Frustrating spins 7/2 on a bow tie

All 5 sites have spin s = 7/2. H = Σ J Sᵢ·Sⱼ over 6 bonds:
J = 1 on 1–2, 1–4, 2–3, 4–5
J = x on 1–3, 1–5
As x rises from 0, bound the first point x* at which the ground state's total spin changes.

Bounds are rounded outwards (lower ones down, upper ones up), and the intercepts and slopes of the states' lines are rounded up. Percentages come from the printed bounds.

Write H = A + xB. For x ≤ 0, Lieb–Mattis applies to the sublattices {1,3,5} and {2,4}, of spins 3×7/2 = 21/2 and 2×7/2 = 7, so S = 7/2. Let E be the lowest energy with S = 7/2, and F that of the other 17 sectors. Certified diagonalization (0.1 s) gives, at x = 0:
S | multiplets | energy ≥ | slope ⟨B⟩ ≤
1/2 | 80 | −48.646 | 11.766
3/2 | 154 | −50.948 | 15.725
5/2 | 216 | −53.147 | 19.704
7/2 | 260 | −55.253 | 23.705
9/2 | 280 | −52.338 | 23.518
11/2 | 280 | −48.787 | 23.264
13/2 | 264 | −44.595 | 22.947
The 11 sectors left out have energy ≥ −39.756.

Split B into solvable pieces, with S(…) summing spins:
  S₁·S(3,5) ≥ −(7/2)×(7 + 1) = −28
So B ≥ −28. By Weyl, F ≥ −53.147 − 28x while E's state at x = 0 gives E ≤ −55.252 + 23.705x, so x* ≥ 2.105/51.705 ≥ 0.0407.

E and F are concave, so they lie above their chords and below their states' lines ⟨A⟩ + x⟨B⟩. The spin holds while one of E's lines is under F's chords, and has changed once one of F's lines is under E's chords. A coarse scan first finds the spin changed at x = 1, so start there.
x = 1: E ≥ −43.501 with line −29.499 − 14x, and F ≥ −44.001 (S = 5/2) with line −31.749 − 12.249x.
  −55.252 + 23.705x minus F's chord is −2.105 at 0 and 12.454 at 1, so x* ≥ 1×2.105/14.559 ≥ 0.14.
  −31.749 − 12.249x minus E's chord is 23.504 at 0 and −0.497 at 1, so x* ≤ 1×23.504/24.001 ≤ 0.98.
x = 0.5: E ≥ −43.689 with line −54.497 + 21.618x, and F ≥ −43.593 (S = 5/2) with line −52.552 + 17.919x.
  [0, 0.5] is safe: at worst, at 0.5, −43.688 < −43.593.
  −54.497 + 21.618x minus F's chord is −0.095 at 0.5 and 11.122 at 1, so x* ≥ 0.5 + 0.5×0.095/11.217 ≥ 0.50.
  −31.749 − 12.249x minus E's chord is 5.8155 at 0.5 and −0.497 at 1, so x* ≤ 0.5 + 0.5×5.8155/6.3125 ≤ 0.97.
x = 0.7: E ≥ −40.864 with line −41.034 + 0.245x, and F ≥ −41.885 (S = 1/2) with line −43.01 + 1.608x.
  −43.01 + 1.608x minus E's chord is 1.483 at 0.5 and −1.0204 at 0.7, so x* ≤ 0.5 + 0.2×1.483/2.5034 ≤ 0.62.
x = 0.55: E ≥ −42.638 with line −53.768 + 20.238x, and F ≥ −42.781 (S = 3/2) with line −49.695 + 12.573x.
  −54.497 + 21.618x minus F's chord is −0.095 at 0.5 and 0.1739 at 0.55, so x* ≥ 0.5 + 0.05×0.095/0.2689 ≥ 0.517.
  −52.552 + 17.919x minus E's chord is 0.0965 at 0.5 and −0.05855 at 0.55, so x* ≤ 0.5 + 0.05×0.0965/0.15505 ≤ 0.532.
x = 0.525: E ≥ −43.1551 with line −54.2145 + 21.0658x, and F ≥ −43.1489 (S = 5/2) with line −52.3791 + 17.5816x.
  [0.5, 0.525] is safe: at worst, at 0.525, −43.154 < −43.149.
  −54.2145 + 21.0658x minus F's chord is −0.006055 at 0.525 and 0.15269 at 0.55, so x* ≥ 0.525 + 0.025×0.006055/0.158745 ≥ 0.5259.
  −52.3791 + 17.5816x minus E's chord is 0.00634 at 0.525 and −0.07122 at 0.55, so x* ≤ 0.525 + 0.025×0.00634/0.07756 ≤ 0.5271.

So 0.5259 ≤ x* ≤ 0.5271. The width is 0.23% of the lower end, and Weyl's bound reached 7.7% of that end. To first order in x, S = 5/2 would cross at (−53.147 + 55.253)/(23.705 − 19.704) ≈ 0.526. Classical spins start to cant near 0.500. Further diagonalization finds a ground state with S = 5/2 at x = 0.529 and 1; S = 9/2 at x = 1.5, 2 and 3; S = 7/2 at x = 5 and 10.